The magnetization curve of the spin-(½, 1) Heisenberg cross-coupled ladder

Each cell n ∈ ℤ has spins aₙ and bₙ of lengths ½ and 1 (ħ = 1), and

H = H₀ − h Sᶻ_total, with H₀ = Σₙ [aₙ·aₙ₊₁ + bₙ·bₙ₊₁ + 0.5 aₙ·bₙ + aₙ·bₙ₊₁ + bₙ·aₙ₊₁].

Bound M, the ground state's Sᶻ per cell, for h ≥ 0.

Bounds on energies, M and h are rounded outwards (lower ones down, upper ones up). Widths come from the printed bounds.

Let e(h) be the ground-state energy per cell. At h = 4, the translates of

K = a₁·a₂ + b₁·b₂ + 0.25 a₁·b₁ + 0.25 a₂·b₂ + a₁·b₂ + b₁·a₂ − 2 aᶻ₁ − 2 aᶻ₂ − 2 bᶻ₁ − 2 bᶻ₂

add up to H. The lowest sectors of K begin at −3.5 for total Sᶻ = 0 (10 states), −4.5 for 1 (8), −4.5 for 2 (4) and −3.5 for 3 (1). So e(4) ≥ −4.5.

Below, L ≤ e comes in the same way from clusters of up to nine spins, with optimized weights. These are separate certificates, which are not printed, and L(4) = −4.27 improves on the bound from K. A matrix-product state with ⟨H₀⟩ ≤ ε and magnetization m (both rounded safely) gives e ≤ U = ε − hm, rounded up. Reversing all spins shows that M ≥ 0 for h > 0. A ground state at h is a trial state at h′, so (h′ − h)M ≤ U(h) − L(h′), and the best h′ on each side gives the last column. A cluster certificate proves M = 1.5 for h > 6.001.

h | ε | m | U | L | proved M
0 | −2.5774 | 0 | −2.5774 | −2.689 | within ±0.19
0.5 | −2.5588 | 0.0644 | −2.591 | −2.707 | 0 to 0.28
1 | −2.4823 | 0.1656 | −2.6479 | −2.767 | 0 to 0.39
1.5 | −2.3432 | 0.2766 | −2.7581 | −2.87 | 0.05 to 0.49
2 | −2.1402 | 0.3925 | −2.9252 | −3.028 | 0.15 to 0.61
2.5 | −1.8712 | 0.512 | −3.1512 | −3.242 | 0.28 to 0.71
3 | −1.5343 | 0.6345 | −3.4378 | −3.527 | 0.40 to 0.84
3.5 | −1.129 | 0.7592 | −3.7862 | −3.857 | 0.54 to 0.95
4 | −0.6542 | 0.8857 | −4.197 | −4.27 | 0.68 to 1.06
4.5 | −0.106 | 1.0147 | −4.6721 | −4.727 | 0.81 to 1.18
5 | 0.5193 | 1.1463 | −5.2122 | −5.26 | 0.97 to 1.29
5.5 | 1.2243 | 1.2806 | −5.819 | −5.858 | 1.11 to 1.37
6 | 2.50001 | 1.5 | −6.49999 | −6.50001 | 1.28 to 1.5
6.5 | 2.5 | 1.5 | −7.25 | −7.25 | 1.5

The trial magnetization rises at every step of this grid until it saturates.

At h = 3, the rows 2 and 4 give (−3.028 + 3.4378)/1 ≤ M ≤ (−3.4378 + 4.27)/1. That interval depends on the cluster (a run of sites in the order a₁, b₁, a₂, …) as follows.

best of up to three clusters of each length, by the sum of both L | L(2) | L(4) | M(3) | width, as a part of saturation | time
a₁…b₂ | −3.50001 | −4.5 | 0 to 1.07 | 71% | 0.06 s
b₁…b₃ | −3.306 | −4.442 | 0.13 to 1.01 | 59% | 0.1 s
a₁…b₃ | −3.148 | −4.383 | 0.28 to 0.95 | 45% | 0.2 s
b₁…b₄ | −3.103 | −4.305 | 0.33 to 0.87 | 36% | 1 s
a₁…b₄ | −3.047 | −4.274 | 0.39 to 0.84 | 30% | 2 s
first table (up to 9 spins) | −3.028 | −4.27 | 0.40 to 0.84 | 29% | 8 s

The rounded table can't prove an exactly flat plateau, but it limits how wide one can be. A state of magnetization M has ⟨H₀⟩ ≥ L + hM for every row of the first table. To be a ground state it must lie at or below every trial energy, which is possible only between the fields listed here for chosen values of M.

M | ⟨H₀⟩ ≥ | lowest h | highest h
0 | −2.689 | 0 | (−2.4823 + 2.689)/0.1656 ≤ 1.25
1/2 | −1.992 | (−1.992 + 2.3432)/(0.5 − 0.2766) ≥ 1.57 | (−1.129 + 1.992)/(0.7592 − 0.5) ≤ 3.33
1 | −0.227 | (−0.227 + 1.129)/(1 − 0.7592) ≥ 3.74 | (0.5193 + 0.227)/(1.1463 − 1) ≤ 5.11